A one-dimensional cluster ABC with contact forces

The real line holds one particle A of mass 1, one particle B of mass 9 and a fixed centre C. H = Σpᵢ²/2mᵢ + Σgᵢⱼδ(xᵢ − xⱼ) over three pairs (ħ = 1), where g(AB) = −3, g(AC) = 1 and g(BC) = −1. Is ABC stable, and where is the bottom E of its spectrum?

Decimal bounds, including those on the margin of stability, are rounded outwards (lower ones down, upper ones up). Percentages come from the printed bounds.

A pair of reduced mass μ has the cusp exp(−κ|x|), with κ = −μg: κ(AB) = 3 × 9/10 = 27/10, κ(AC) = −1 × 1 = −1 and κ(BC) = 1 × 9 = 9. So AB is bound at −½ × 27/10 × 3 = −81/20 and BC is bound at −½ × 9 × 1 = −9/2.

Share each particle's kinetic energy equally among its attractive pairs (one for A, two for B), which then have reduced masses μ(AB) = 18/19 and μ(BC) = 18. Dropping the AC repulsion leaves E ≥ −Σμg²/2 = −252/19 ≥ −13.2632.

Barta: E is at least the least Hψ/ψ of any positive ψ. The product ψ of the three cusps cancels every δ, and decays in each gap at the rate a = Σκ of the pairs spanning it. With vᵢ = −∂ᵢ ln ψ/mᵢ, the three orderings up to reflection have
ordering | a | v | Hψ/ψ = −Σ½mv² | probability
ABC | 17/10, 8 | −17/10, −7/10, 0 | −289/200 − 441/200 = −73/20 | 117/214
ACB | 17/10, 117/10 | −17/10, 0, 13/10 | −289/200 − 1521/200 = −181/20 | 40/107
BAC | 117/10, 8 | −13/10, 37/10, 0 | −1521/200 − 1369/200 = −289/20 | 17/214
The least value, in BAC, proves E ≥ −289/20 = −14.4500. The probabilities go as 1/Πa, and averaging gives E ≤ −13967/2140 ≤ −6.5266.

The v need not be a gradient. Squaring ∂ᵢ + mᵢvᵢ proves E ≥ −max Σ½mv² whenever the separation speeds of two neighbours, before and after their exchange, add up to at least −2g: 6 for AB, −2 for AC and 2 for BC. The centre C keeps v = 0. The optimum rounds to this, with v reversed and negated in mirror images.
ordering | v | Σ½mv²
ABC | −2.9, −0.81, 0 | 7.15745
ACB | −1.28, 0, 1.19 | 7.19165
BAC | −0.63, 3.28, 0 | 7.16525
In ABC, for instance, AB has 2.09 + 3.91 = 6 with BAC and BC has 0.81 + 1.19 = 2 with ACB. Hence E ≥ −7.19165.

For an upper bound, let the rate in a gap depend freely on the two groups that it separates: a = 2.1 for A–BC, 11 for B–AC and 8.4 for C–AB.
ordering | probability | v | Σ½mv² | contacts Σga
ABC | 0.5116 | −2.1, −0.7, 0 | 4.410 | −6.3 − 8.4 = −14.7
ACB | 0.3907 | −2.1, 0, 11/9 | 8.927 | 2.1 − 11 = −8.9
BAC | 0.0977 | −11/9, 2.6, 0 | 10.10 | −33 + 8.4 = −24.6
The unrounded entries give E ≤ −6.6700, and sums of 3, 8 and 24 such functions give −6.7200, −6.7829 and −6.7966 (0.65 s).

Against E ≤ −6.7966, relative gaps are 95% for shared kinetic energy, 113% for Barta and 5.5% for the unrounded v, whose bound is −7.1723 (8 ms). Dropping the AC repulsion lowers that to −8.775. Uncertified, the optimum's multipliers (and the trial state) give probability 0.406 (0.473) to ABC, 0.387 (0.424) to ACB and 0.207 (0.103) to BAC, while ⟨δ⟩ is 2.35 (2.17) for AB, 0.99 (1.56) for AC and 8.28 (8.65) for BC.

Thresholds are −9/2 for A + BC, −81/20 for C + AB and 0 for B + AC. So ABC is stable, by at least 2.2966 and at most 2.6723, against A + BC.